Sturm sequences for seven atoms in a Kerr cavity with six excitations

A boson a and a spin 7/2 have H = Ua†²a² + δa†a + g(a†S⁻ + aS⁺), with a†a + Sᶻ = 5/2. Enclose the two lowest levels E₀ and E₁ for
  (a) U = 1, δ = 1, g = 3
  (b) U = −2, δ = −1, g = 1
  (c) U = 1, δ = −6, g = 1
  (d) U = −2, δ = 8, g = 1

Bounds are rounded outwards (lower ones down, upper ones up), and square roots are rounded up. Percentages come from the rounded numbers as printed, and are rounded up.

(a) In the states with k photons, for k = 0 to 6, H is tridiagonal, and the squared element from k to k + 1 is cₖ = g²(k + 1)(6 − k)(k + 2). The diagonal is d = (0, 1, 4, 9, 16, 25, 36), and c = (108, 270, 432, 540, 540, 378). With √c ≤ (10.4, 16.5, 20.8, 23.3, 23.3, 19.5), Gershgorin gives E₀ ≥ −35.1. Gaussian elimination writes H − E as a sum of squares, weighted by the pivots q₀ = d₀ − E and qₖ₊₁ = dₖ₊₁ − E − cₖ/qₖ. By Sylvester's law of inertia, as many are negative as there are levels below E. They are exact fractions, shown rounded:
E | pivots (rounded) | levels below E
−28 | 28.00, 25.14, 21.26, 16.68, 11.63, 6.56, 6.41 | 0
−27.9 | 27.90, 25.03, 21.11, 16.44, 11.05, 4.03, −29.90 | 1
−13.8 | 13.80, 6.97, −20.92, 43.45, 17.37, 7.72, 0.82 | 1
−13.7 | 13.70, 6.82, −21.91, 42.42, 16.97, 6.88, −5.25 | 2
So −28 < E₀ < −27.9 and −13.8 < E₁ < −13.7. E₁ − E₀ is 14.2 to within 0.8%.

(b) The diagonal is d = (0, −1, −6, −15, −28, −45, −66), and c = (12, 30, 48, 60, 60, 42). With √c ≤ (3.5, 5.5, 7, 7.8, 7.8, 6.5), Gershgorin gives E₀ ≥ −72.5.
E | pivots (rounded) | levels below E
−68 | 68.00, 66.82, 61.55, 52.22, 38.85, 21.46, 0.04 | 0
−67.9 | 67.90, 66.72, 61.45, 52.12, 38.75, 21.35, −0.07 | 1
−46.5 | 46.50, 45.24, 39.84, 30.30, 16.52, −2.13, 0.20 | 1
−46.4 | 46.40, 45.14, 39.74, 30.19, 16.41, −2.26, −0.98 | 2
So −68 < E₀ < −67.9 and −46.5 < E₁ < −46.4. E₁ − E₀ is 21.5 to within 0.5%.

(c) The diagonal is d = (0, −6, −10, −12, −12, −10, −6), and c = (12, 30, 48, 60, 60, 42). With √c ≤ (3.5, 5.5, 7, 7.8, 7.8, 6.5), Gershgorin gives E₀ ≥ −27.6.
E | pivots (rounded) | levels below E
−24.3 | 24.30, 17.81, 12.62, 8.50, 5.24, 2.84, 3.53 | 0
−24.2 | 24.20, 17.70, 12.51, 8.36, 5.02, 2.26, −0.40 | 1
−17.4 | 17.40, 10.71, 4.60, −5.04, 17.31, 3.93, 0.72 | 1
−17.3 | 17.30, 10.61, 4.47, −5.43, 16.34, 3.63, −0.28 | 2
So −24.3 < E₀ < −24.2 and −17.4 < E₁ < −17.3. E₁ − E₀ is 6.9 to within 1.5%.

(d) The diagonal is d = (0, 8, 12, 12, 8, 0, −12), and c = (12, 30, 48, 60, 60, 42). With √c ≤ (3.5, 5.5, 7, 7.8, 7.8, 6.5), Gershgorin gives E₀ ≥ −18.5.
E | pivots (rounded) | levels below E
−15.4 | 15.40, 22.62, 26.07, 25.56, 21.05, 12.55, 0.05 | 0
−15.3 | 15.30, 22.52, 25.97, 25.45, 20.94, 12.44, −0.08 | 1
−3.8 | 3.80, 8.64, 12.33, 11.91, 6.76, −5.07, 0.08 | 1
−3.7 | 3.70, 8.46, 12.15, 11.75, 6.59, −5.40, −0.52 | 2
So −15.4 < E₀ < −15.3 and −3.8 < E₁ < −3.7. E₁ − E₀ is 11.6 to within 0.9%.